The magnetization curve of a spin-½ Heisenberg strip with three sites, one square and one pendant spin per cell

Each cell n ∈ ℤ has spins aₙ, bₙ and cₙ of length ½ (ħ = 1), and

H = H₀ − h Sᶻ_total, with H₀ = Σₙ [aₙ·bₙ + aₙ·cₙ + cₙ·aₙ₊₂ + aₙ·aₙ₊₁].

Bound M, the ground state's Sᶻ per cell, for h ≥ 0.

Bounds on energies, M and h are rounded outwards (lower ones down, upper ones up). Widths come from the printed bounds.

Let e(h) be the ground-state energy per cell. At h = 2.8, the translates of

K = 0.5 a₁·b₁ + 0.5 a₂·b₂ + 0.3 a₁·c₁ + 0.7 a₂·c₂ + c₁·a₃ + 0.5 a₁·a₂ + 0.5 a₂·a₃ − 0.6 aᶻ₁ − 1.4 aᶻ₂ − 0.8 aᶻ₃ − 1.4 bᶻ₁ − 1.4 bᶻ₂ − 1.9 cᶻ₁ − 0.9 cᶻ₂

add up to H. The lowest sectors of K begin at −3.085 for total Sᶻ = ½ (35 states), −3.576 for 3/2 (21), −3.590 for 5/2 (7) and −3.2 for 7/2 (1). So e(2.8) ≥ −3.590.

Below, L ≤ e comes in the same way from clusters of up to ten spins, with the best added operator that cancels between translates. These are separate certificates, which are not printed, and L(2.8) = −3.519 improves on the bound from K. A matrix-product state with ⟨H₀⟩ ≤ ε and magnetization m (both rounded safely) gives e ≤ U = ε − hm, rounded up. Reversing all spins shows that M ≥ 0 for h > 0. A ground state at h is a trial state at h′, so (h′ − h)M ≤ U(h) − L(h′), and the best h′ on each side gives the last column. A cluster certificate proves M = 1.5 for h > 3.917.

h | ε | m | U | L | proved M
0 | −1.3722 | 0 | −1.3722 | −1.417 | within ±0.39
0.4 | −1.289 | 0.4676 | −1.476 | −1.525 | 0.14 to 0.68
0.8 | −1.1929 | 0.6295 | −1.6965 | −1.745 | 0.42 to 0.81
1.2 | −1.0771 | 0.7462 | −1.9725 | −2.029 | 0.56 to 0.92
1.6 | −0.9328 | 0.8494 | −2.2918 | −2.343 | 0.68 to 1.02
2 | −0.7553 | 0.9482 | −2.6517 | −2.703 | 0.77 to 1.09
2.4 | −0.5608 | 1.0367 | −3.0488 | −3.104 | 0.88 to 1.18
2.8 | −0.3515 | 1.1173 | −3.4799 | −3.519 | 0.97 to 1.26
3.2 | −0.1042 | 1.1996 | −3.9429 | −3.985 | 1.05 to 1.33
3.6 | 0.2416 | 1.301 | −4.442 | −4.482 | 1.15 to 1.40
4 | 1 | 1.5 | −5 | −5 | 1.5

The trial magnetization rises at every step of this grid until it saturates.

At h = 2, the rows 1.2 and 2.8 give (−2.029 + 2.6517)/0.8 ≤ M ≤ (−2.6517 + 3.519)/0.8. That interval depends on the cluster (a run of sites in the order a₁, b₁, c₁, a₂, …) as follows.

best of up to three clusters of each length, by the sum of both L | L(1.2) | L(2.8) | M(2) | width, as a part of saturation | time
c₁…a₃ | −2.321 | −3.765 | 0.41 to 1.40 | 66% | 0.07 s
b₁…a₃ | −2.314 | −3.759 | 0.42 to 1.39 | 65% | 0.1 s
a₁…a₃ | −2.152 | −3.59 | 0.62 to 1.18 | 37% | 0.2 s
c₁…a₄ | −2.066 | −3.575 | 0.73 to 1.16 | 29% | 0.5 s
c₁…b₄ | −2.058 | −3.573 | 0.74 to 1.16 | 28% | 2 s
first table (up to 10 spins) | −2.029 | −3.519 | 0.77 to 1.09 | 21% | 14 s

The rounded table can't prove an exactly flat plateau, but it limits how wide one can be. A state of magnetization M has ⟨H₀⟩ ≥ L + hM for every row of the first table. To be a ground state it must lie at or below every trial energy, which is possible only between the fields listed here for chosen values of M.

M | ⟨H₀⟩ ≥ | lowest h | highest h
0 | −1.417 | 0 | (−1.289 + 1.417)/0.4676 ≤ 0.28
1/2 | −1.325 | (−1.325 + 1.3722)/0.5 ≥ 0.09 | (−1.0771 + 1.325)/(0.7462 − 0.5) ≤ 1.01
1 | −0.703 | (−0.703 + 0.9328)/(1 − 0.8494) ≥ 1.52 | (−0.3515 + 0.703)/(1.1173 − 1) ≤ 3.00